The Neumann gap of a polyomino of 22 squares

· · · · A · · · ·
· · B C D E · · ·
· · · F · · · · ·
· · G H I · · · ·
J K L M N O P Q R
S · T U · · · V ·

With ∂ψ/∂n = 0 on the boundary of these 22 unit squares, the continuum −∇² has λ₁ = 0. Bound λ₂. Where is its eigenfunction steepest?

Bounds are rounded outwards (lower ones down, upper ones up). Widths come from the printed bounds.

Let m be the mean of ψ on a square. Over adjacent pairs, Σ(m − m′)² ≤ ∫|∇ψ|², and the variance within the squares is at most ∫|∇ψ|²/π². Adding the variances between and within them gives 1/λ₂ ≤ 1/a + 1/π², where a is the gap of the squares' graph Laplacian.

Dropping GL, IN and TU leaves a tree. Join every pair of squares by its path. By Cauchy–Schwarz, 22/a is at most the largest total length of the paths through one link.

link | smaller side | sizes | each side's summed distances to it | total length
HM | ABCDEFGHI | 9, 13 | 19, 33 | 9×13 + 13×19 + 9×33 = 661
MN | NOPQRV | 6, 16 | 14, 41 | 6×16 + 16×14 + 6×41 = 566
FH | ABCDEF | 6, 16 | 11, 48 | 6×16 + 16×11 + 6×48 = 560
NO | OPQRV | 5, 17 | 9, 57 | 5×17 + 17×9 + 5×57 = 523
CF | ABCDE | 5, 17 | 6, 64 | 5×17 + 17×6 + 5×64 = 507
OP | PQRV | 4, 18 | 5, 74 | 4×18 + 18×5 + 4×74 = 458
LM | JKLST | 5, 17 | 7, 49 | 5×17 + 17×7 + 5×49 = 449
PQ | QRV | 3, 19 | 2, 92 | 3×19 + 19×2 + 3×92 = 371
CD | ADE | 3, 19 | 2, 82 | 3×19 + 19×2 + 3×82 = 341
KL | JKS | 3, 19 | 3, 67 | 3×19 + 19×3 + 3×67 = 315
JK | JS | 2, 20 | 1, 86 | 2×20 + 20×1 + 2×86 = 232
QR | R | 1, 21 | 0, 112 | 21 + 112 = 133
QV | V | 1, 21 | 0, 112 | 21 + 112 = 133
JS | S | 1, 21 | 0, 106 | 21 + 106 = 127
AD | A | 1, 21 | 0, 102 | 21 + 102 = 123
DE | E | 1, 21 | 0, 102 | 21 + 102 = 123
BC | B | 1, 21 | 0, 86 | 21 + 86 = 107
LT | T | 1, 21 | 0, 72 | 21 + 72 = 93
GH | G | 1, 21 | 0, 64 | 21 + 64 = 85
HI | I | 1, 21 | 0, 64 | 21 + 64 = 85
MU | U | 1, 21 | 0, 60 | 21 + 60 = 81

So a ≥ 22/661 and λ₂ ≥ 0.0331. The full Laplacian has the diagonal (1, 1, 3, 3, 1, 2, 2, 4, 2, 2, 2, 4, 4, 3, 2, 2, 3, 1, 1, 2, 2, 1). With 0.0684 taken off it, the pivots are 0.932, 0.932, 1.86, 1.32, 0.174, 0.219, 1.93, −1.15, 2.80, 1.93, 1.41, 2.87, 4.36, 2.47, 1.53, 1.28, 2.15, 0.466, 0.176, 1.47, 0.910, 0.00045. Only H's is negative, so a > 0.0684 and λ₂ ≥ 0.0679. From above, try a bilinear ψ with these corner values:

  ·   ·   ·   · −12 −12   ·   ·   ·   ·
  ·   ·  −9  −9 −11 −12 −12   ·   ·   ·
  ·   ·  −9  −8  −9 −12 −12   ·   ·   ·
  ·   ·  −3  −4  −3   0   ·   ·   ·   ·
 −4  −4  −3  −2   0   3  11  17  20  21
 −4  −4  −3  −2   0   5  11  18  20  21
 −4  −4  −2  −2  −1   ·   ·  20  20   ·

Summed from A to V, ∫|∇ψ|² = (4 + 4 + 28 + 34 + 0 + 154 + 10 + 52 + 108 + 0 + 6 + 6 + 24 + 106 + 304 + 256 + 40 + 6 + 0 + 4 + 16 + 16)/6 = 589/3, ∫ψ² = (4972 + 2758 + 3094 + 4372 + 5184 + 1372 + 328 + 208 + 54 + 576 + 444 + 228 + 48 + 196 + 2176 + 7438 + 12676 + 15132 + 576 + 184 + 64 + 13696)/36 = 18944/9 and ∫ψ = 0. Without its mean, ψ gives λ₂ ≤ 0.0933. On triangles of diameter h, Crouzeix–Raviart elements with Liu's correction, and conforming linear ones, give these lower and upper bounds:

h | edges | lower | upper | width/upper | time
1 | 152 | 0.0753 | 0.0929 | 19% | 8 ms
1/2 | 568 | 0.0798 | 0.0869 | 8.2% | 20 ms
1/4 | 2192 | 0.0817 | 0.0846 | 3.4% | 30 ms
1/8 | 8608 | 0.0826 | 0.0838 | 1.4% | 0.2 s (also bounding λ₃ to λ₆)

As the last mesh also gives λ₃ ≥ 0.125, the level is simple. An accurate trial state spends these percentages of its kinetic energy in each square, uncertified:

 ·  ·  ·  · <1  ·  ·  ·  ·
 ·  · <1  4  3 <1  ·  ·  ·
 ·  ·  · 16  ·  ·  ·  ·  ·
 ·  ·  1  7  7  ·  ·  ·  ·
<1 <1 <1  3 13 23 16  5  1
<1  · <1 <1  ·  ·  ·  1  ·

F, O and P take 55% of it, on 14% of the area.